A one-dimensional mixture of three Bose gases and two Fermi gases with contact repulsion

Spinless particles fill an infinite line, with ħ = 1, total density 1 and pair potentials λc δ(x − x′). We bound the ground-state energy per particle, E, at λ = 0.02, 0.2, 1 and 10.

Species | Density | Mass | c with A | c with B | c with C | c with D | c with E
A (boson) | 0.4 | 1 | 4 | 4 | 1 | 3 | 0
B (boson) | 0.1 | 1.25 | 4 | 6 | 5 | 0 | 1
C (boson) | 0.1 | 5 | 1 | 5 | 6 | 1 | 0
D (fermion) | 0.2 | 4 | 3 | 0 | 1 | – | 1
E (fermion) | 0.2 | 1 | 0 | 1 | 0 | 1 | –

Bounds on E and e(γ) are rounded outwards (lower ones down, upper ones up). Gaps come from the printed numbers.

A Lieb–Liniger gas of density n, inverse mass μ and coupling g has the energy density μn³e(γ)/2, with γ = g/(μn). Here e rises from γ at weak coupling to π²/3, and is enclosed from its integral equation, at the unrounded γ. The lowest state of any symmetry is bosonic, so this is a lower bound for any set of species that share μ and g. Split H into such pieces, where the μ's of those that hold a species add to at most its 1/mass, and the g's of those that hold a pair to at most its λc. The pieces' energies add to a lower bound. Like fermions never meet, so their coupling counts as ∞.

λ | Piece | n | μ | g | γ | e(γ) ≥ | Energy
0.02 | ACD | 0.7 | 0.045 | 0.02 | 0.635 | 0.4459 | 0.00344
0.02 | AB | 0.5 | 0.65 | 0.037 | 0.114 | 0.09838 | 0.00400
0.02 | AD | 0.6 | 0.046 | 0.023 | 0.833 | 0.5547 | 0.00276
0.02 | BC | 0.2 | 0.138 | 0.063 | 2.28 | 1.144 | 0.00063
0.02 | BE | 0.3 | 0.012 | 0.02 | 5.56 | 1.855 | 0.00030
0.02 | DE | 0.4 | 0.012 | 0.02 | 4.17 | 1.618 | 0.00062
0.02 | C | 0.1 | 0.017 | 0.037 | 21.8 | 2.763 | 0.00002
0.02 | D | 0.2 | 0.147 | ∞ | ∞ | 3.289 | 0.00193
0.02 | E | 0.2 | 0.976 | ∞ | ∞ | 3.289 | 0.01284
So E ≥ 0.0265. Unused coupling: AB 0.043, AD 0.017, BC 0.037.
0.2 | ACD | 0.7 | 0.16 | 0.2 | 1.79 | 0.9733 | 0.0267
0.2 | AB | 0.5 | 0.75 | 0.51 | 1.36 | 0.8038 | 0.0377
0.2 | AD | 0.6 | 0.054 | 0.081 | 2.50 | 1.211 | 0.0071
0.2 | BE | 0.3 | 0.0482 | 0.2 | 13.8 | 2.523 | 0.0016
0.2 | DE | 0.4 | 0.0338 | 0.2 | 14.8 | 2.563 | 0.0028
0.2 | A | 0.4 | 0.036 | 0.009 | 0.625 | 0.4402 | 0.0005
0.2 | B | 0.1 | 0.0018 | 0.49 | 2720 | 3.285 | 3×10⁻⁶
0.2 | C | 0.1 | 0.04 | 1 | 250 | 3.237 | 0.0001
0.2 | D | 0.2 | 0.0022 | ∞ | ∞ | 3.289 | 0.00003
0.2 | E | 0.2 | 0.918 | ∞ | ∞ | 3.289 | 0.0121
So E ≥ 0.088. Unused coupling: AB 0.29, AD 0.319, BC 1.
1 | ACD | 0.7 | 0.2 | 1 | 7.14 | 2.058 | 0.0706
1 | AB | 0.5 | 0.75 | 2.7 | 7.20 | 2.064 | 0.0968
1 | AD | 0.6 | 0.05 | 0.294 | 9.80 | 2.296 | 0.0124
1 | BE | 0.3 | 0.05 | 1 | 66.7 | 3.101 | 0.0021
1 | E | 0.2 | 0.95 | ∞ | ∞ | 3.289 | 0.0125
So E ≥ 0.194. Unused coupling: AA 0.006, AB 1.3, AD 1.706, BB 2.3, BC 5, CC 5, DE 1.
10 | ACD | 0.7 | 0.2 | 10 | 71.4 | 3.113 | 0.1068
10 | AB | 0.5 | 0.75 | 27.4 | 73.1 | 3.117 | 0.1461
10 | AD | 0.6 | 0.05 | 2.6 | 86.7 | 3.143 | 0.0170
10 | BE | 0.3 | 0.05 | 10 | 667 | 3.270 | 0.0022
10 | E | 0.2 | 0.95 | ∞ | ∞ | 3.289 | 0.0125
So E ≥ 0.284. Unused coupling: AB 12.6, AD 17.4, BB 22.6, BC 50, CC 50, DE 10.

From above, a group of species shares one Lieb–Liniger wavefunction, with μ averaged over its particles and g over its pairs. Groups that overlap are independent, and add the mean field λc n n′ for each two of their species. Separate domains divide the line; n is then the density inside one, and its energy is weighted by its share.

λ | Group | Domain (share) | n | μ | g | γ | e(γ) ≤ | Energy
0.02 | AB | 1 (1) | 0.5 | 0.96 | 0.0816 | 0.170 | 0.1422 | 0.00853
0.02 | C | 1 (1) | 0.1 | 0.2 | 0.12 | 6.00 | 1.919 | 0.00019
0.02 | D | 1 (1) | 0.2 | 0.25 | ∞ | ∞ | 3.290 | 0.00329
0.02 | E | 1 (1) | 0.2 | 1 | ∞ | ∞ | 3.290 | 0.01316
Mean field adds 0.00820, so E ≤ 0.0334.
0.2 | A | 1 (0.67) | 40/67 | 1 | 0.8 | 1.34 | 0.7953 | 0.0567
0.2 | C | 1 (0.67) | 10/67 | 0.2 | 1.2 | 40.2 | 2.987 | 0.0007
0.2 | E | 1 (0.67) | 20/67 | 1 | ∞ | ∞ | 3.290 | 0.0293
0.2 | B | 2 (0.33) | 10/33 | 0.8 | 1.2 | 4.95 | 1.761 | 0.0065
0.2 | D | 2 (0.33) | 20/33 | 0.25 | ∞ | ∞ | 3.290 | 0.0302
Mean field adds 0.0119, so E ≤ 0.136.
1 | A | 1 (0.73) | 40/73 | 1 | 4 | 7.30 | 2.076 | 0.1247
1 | C | 1 (0.73) | 10/73 | 0.2 | 6 | 219 | 3.231 | 0.0006
1 | E | 1 (0.73) | 20/73 | 1 | ∞ | ∞ | 3.290 | 0.0247
1 | B | 2 (0.27) | 10/27 | 0.8 | 6 | 20.3 | 2.731 | 0.0150
1 | D | 2 (0.27) | 20/27 | 0.25 | ∞ | ∞ | 3.290 | 0.0451
Mean field adds 0.0548, so E ≤ 0.265.
10 | A | 1 (0.67) | 40/67 | 1 | 40 | 67.0 | 3.103 | 0.2212
10 | E | 1 (0.67) | 20/67 | 1 | ∞ | ∞ | 3.290 | 0.0293
10 | B | 2 (0.23) | 10/23 | 0.8 | 60 | 173 | 3.215 | 0.0243
10 | D | 2 (0.23) | 20/23 | 0.25 | ∞ | ∞ | 3.290 | 0.0622
10 | C | 3 (0.1) | 1 | 0.2 | 60 | 300 | 3.247 | 0.0325
So E ≤ 0.370.

Method | λ = 0.02 | λ = 0.2 | λ = 1 | λ = 10
E ≥, pieces of one species (0.04 s per λ) | 0.0222 | 0.051 | 0.091 | 0.119
E ≥, pieces of up to two species (0.1 s) | 0.0257 | 0.082 | 0.174 | 0.251
E ≥, pieces of up to three species (0.1 s) | 0.0265 | 0.088 | 0.194 | 0.284
E ≥, pieces of up to four species (0.1 s) | 0.0265 | 0.088 | 0.194 | 0.284
E ≥, pieces of up to five species (0.2 s) | 0.0265 | 0.088 | 0.194 | 0.284
E ≤, all independent | 0.0337 | 0.166 | 0.662 | 5.820
E ≤, one group | 1.2338 | 1.234 | 1.234 | 1.234
E ≤, all apart | 0.1611 | 0.419 | 0.764 | 1.063
E ≤, best grouping | 0.0334 | 0.136 | 0.265 | 0.370
best gap/upper bound | 21% | 35% | 27% | 23%